A two-dimensional exciton with Rashba coupling in both bands

In effective atomic units, H = ½p² + (σ_xp_y − σ_yp_x) + 0.4(τ_xp_y − τ_yp_x) − 1/r describes the relative motion at zero total momentum, with Pauli matrices σ and τ for the two carriers and no exchange. Enclose E, the lowest level with J_z = L_z + (σ_z + τ_z)/2 = 2, in the 2D continuum.

Bounds are rounded outwards (lower ones down, upper ones up), and each ε up to which W ≥ 0 is proved is rounded down. Gaps and percentages come from the printed numbers.

Without the attraction, H₀ has the lowest band ½p² − √((1.4p_y)² + (1.4p_x)²). Its minimum is at |p| = 1.4, where the energy is E₀ = −1.4²/2 = −0.98.

Absorbing the coupling into a matrix gauge field costs at most (1.96 + 1.96)/2, so the diamagnetic inequality gives E ≥ −2 − 1.96 = −3.96. Giving 0.16p² to the attraction puts its lowest level in this sector, n = 3/2, at −(2/9)/0.32. Then the band of H₀ − 0.16p² starts at −1.4²/1.36 = −49/34. Together, E ≥ −2.1357. From above, the trial function r e^(−λr) with n, m, spin = 3/2, 1, ↑↑ has ⟨H⟩ = 0.5λ² − (2/3)λ, and λ = 0.67 gives E ≤ −0.2222.

To prove E ≥ ε, show that H − ε has no negative eigenvalue. For a share t of the kinetic energy, write H − ε = [t(p² + λ²)/2 − 1/r] + W. The bracket is diagonal in the Sturmians, which are Coulomb functions with the common exponent λ and ⟨1/r⟩ = 1. Its entries are tλn − 1, with n = radial nodes + |m| + ½, so only the first few are negative. If W ≥ 0, then W ≥ WP(PWP)⁻¹PW for any projector P (Aronszajn), and with P on a few Sturmians that leaves a finite matrix. For one function φ, with w = ⟨s, Wφ⟩ on each Sturmian s, the determinant changes sign, so that one negative eigenvalue is lifted, if ⟨φ, Wφ⟩ + Σw²/(tλn − 1) < 0. Sturmians left out of a table have w = 0.

Take t = 0.28, λ = 1.8 and ε = −1.82. Then the band of H₀ − 0.14p² starts at −1.4²/1.44 = −49/36. That is at least ε + tλ²/2 = −1.3664, so W ≥ 0. For the single Sturmian φ with n, m, spin = 3/2, 1, ↑↑,
  Wφ = [1.944/r + 0.2 + (σ_xp_y − σ_yp_x) + 0.4(τ_xp_y − τ_yp_x)]φ.
The table has each operator's element between s and φ at λ = 1. By scaling, w is their sum with the weights 0.2/1.8 ≈ 0.11111, 1 and 0.4, plus 1.944 for s = φ.
s (n, m, spin) | overlap | σ_xp_y − σ_yp_x | τ_xp_y − τ_yp_x | w | tλn − 1 | w²/(tλn − 1)
3/2, 1, ↑↑ | 3/2 | 0 | 0 | 2.111 | −0.244 | −18.26
5/2, 1, ↑↑ | −√3/2 | 0 | 0 | −0.09622 | 0.26 | 0.03561
5/2, 2, ↑↓ | 0 | 0 | √3 | 0.6928 | 0.26 | 1.846
5/2, 2, ↓↑ | 0 | √3 | 0 | 1.732 | 0.26 | 11.54
The last column and ⟨φ, Wφ⟩ = 2.111 add up to −2.7 < 0. That lifts the bracket's only negative entry, so E ≥ −1.82.

A mixture φ = Σ c·s does better, at t = 0.21, λ = 2 and ε = −1.681. Then the band of H₀ − 0.105p² starts at −1.4²/1.58 = −98/79. That covers ε + tλ²/2 = −1.261. With ⟨X⟩ for ⟨s, Xφ⟩ at λ = 2,
  w = ⟨s, Wφ⟩ = 1.58·n·c − 0.319⟨1⟩ + ⟨σ_xp_y − σ_yp_x⟩ + 0.4⟨τ_xp_y − τ_yp_x⟩.
s (n, m, spin) | c | ⟨1⟩ | ⟨σ_xp_y − σ_yp_x⟩ | ⟨τ_xp_y − τ_yp_x⟩ | w | tλn − 1 | w²/(tλn − 1)
3/2, 1, ↑↑ | 20 | 15.43 | −15.59 | −5.196 | 24.81 | −0.37 | −1664
5/2, 1, ↑↑ | −1 | −9.910 | 0 | 0 | −0.7887 | 0.05 | 12.44
5/2, 2, ↑↓ | −3 | −3.750 | 0 | 34.64 | 3.202 | 0.05 | 205.1
5/2, 2, ↓↑ | −9 | −11.25 | 34.64 | 0 | 2.679 | 0.05 | 143.5
7/2, 1, ↑↑ | 0 | 0.7071 | 6.364 | 2.121 | 6.987 | 0.47 | 103.9
7/2, 2, ↑↓ | 0 | 1.677 | 0 | −2.236 | −1.429 | 0.47 | 4.3
7/2, 2, ↓↑ | 0 | 5.031 | −2.236 | 0 | −3.841 | 0.47 | 31.39
7/2, 3, ↓↓ | 0 | 0 | −8.216 | −24.65 | −18.08 | 0.47 | 695.5
Here Σ cw = 463.3 and the last column sums to −467.9. Their total is negative, so E ≥ −1.681.

Now P takes all Sturmians with n ≤ N. The upper bound is Rayleigh–Ritz's in the same shells, with its own λ, and both are checked in interval arithmetic.
N | functions | λ | t | lower | upper | gap/binding | seconds, given λ
3/2 | 1 | 1.9 | 0.26 | −1.80 | −0.2 | 2.7 | 0.008
5/2 | 4 | 1.8 | 0.234 | −1.662 | −1.13 | 0.89 | 0.009
7/2 | 8 | 1.8 | 0.218 | −1.611 | −1.523 | 0.15 | 0.009
11/2 | 16 | 1.8 | 0.21 | −1.5827 | −1.5741 | 0.014 | 0.008
15/2 | 24 | 1.8 | 0.209 | −1.57967 | −1.57890 | 0.0013 | 0.01
21/2 | 36 | 1.8 | 0.209 | −1.5793845 | −1.579366 | 3.1e-5 | 0.01
29/2 | 52 | 1.8 | 0.209 | −1.579378015 | −1.579377917 | 1.6e-7 | 0.01
The binding energy obeys 0.599377917 ≤ E₀ − E ≤ 0.599378015, and relative gaps use its lower end. The earlier lower bounds fall short of the best upper one by 397% (diamagnetic inequality), 93% (shared kinetic energy), 40% (one-function projection) and 17% (mixture).

Perturbation theory from −2/9 adds −2.32 (|m| = 2) at second order. Its total, −2.542, is below the best lower bound by 161% of the binding energy.

At N = 21/2 and λ = 1.8, a small t leaves more Sturmians with tλn < 1, and a large t makes W ≥ 0 fail sooner:
t | 1/(tλ) | W ≥ 0 is proved up to ε = | lower
0.02 | 27.8 | −1.0324 | none found
0.05 | 11.1 | −1.1126 | −1.73
0.1 | 5.56 | −1.2509 | −1.579451
0.209 | 2.66 | −1.5776 | −1.5793845
0.41 | 1.36 | −2.3253 | −2.326

The best Ritz function's moments (uncertified), with the first trial's in brackets, are ⟨1/r⟩ ≈ 0.785 (0.447), ⟨r⟩ ≈ 1.58 (2.99), ⟨σ_xp_y − σ_yp_x⟩ ≈ −1.70 (0), ⟨τ_xp_y − τ_yp_x⟩ ≈ −1.67 (0), ⟨σ_z⟩ ≈ 0.0917 (1.00) and ⟨σ·τ⟩ ≈ 0.992 (1.00). The weights of abs(m) = 1, 2 and 3 are 0.3363, 0.4790 and 0.1847.

Other levels, bounded the same way:
sector | level | lower | upper | level − E ≥ | ≤
J_z = 0, even mirror parity | 1 | −3.61932 | −3.61917 | −2.03995 | −2.03979
J_z = 0, odd mirror parity | 1 | −2.34023 | −2.34022 | −0.76086 | −0.76084
J_z = 1 | 1 | −3.15430 | −3.15429 | −1.57493 | −1.57491

Varying a factor on the coupling:
factor | E₀ | binding at least | at most
0.3 | −0.0882 | 0.30246 | 0.30250
0.7 | −0.4802 | 0.47295 | 0.47296
1 | −0.98 | 0.59937 | 0.59938
1.4 | −1.9208 | 0.76028 | 0.76029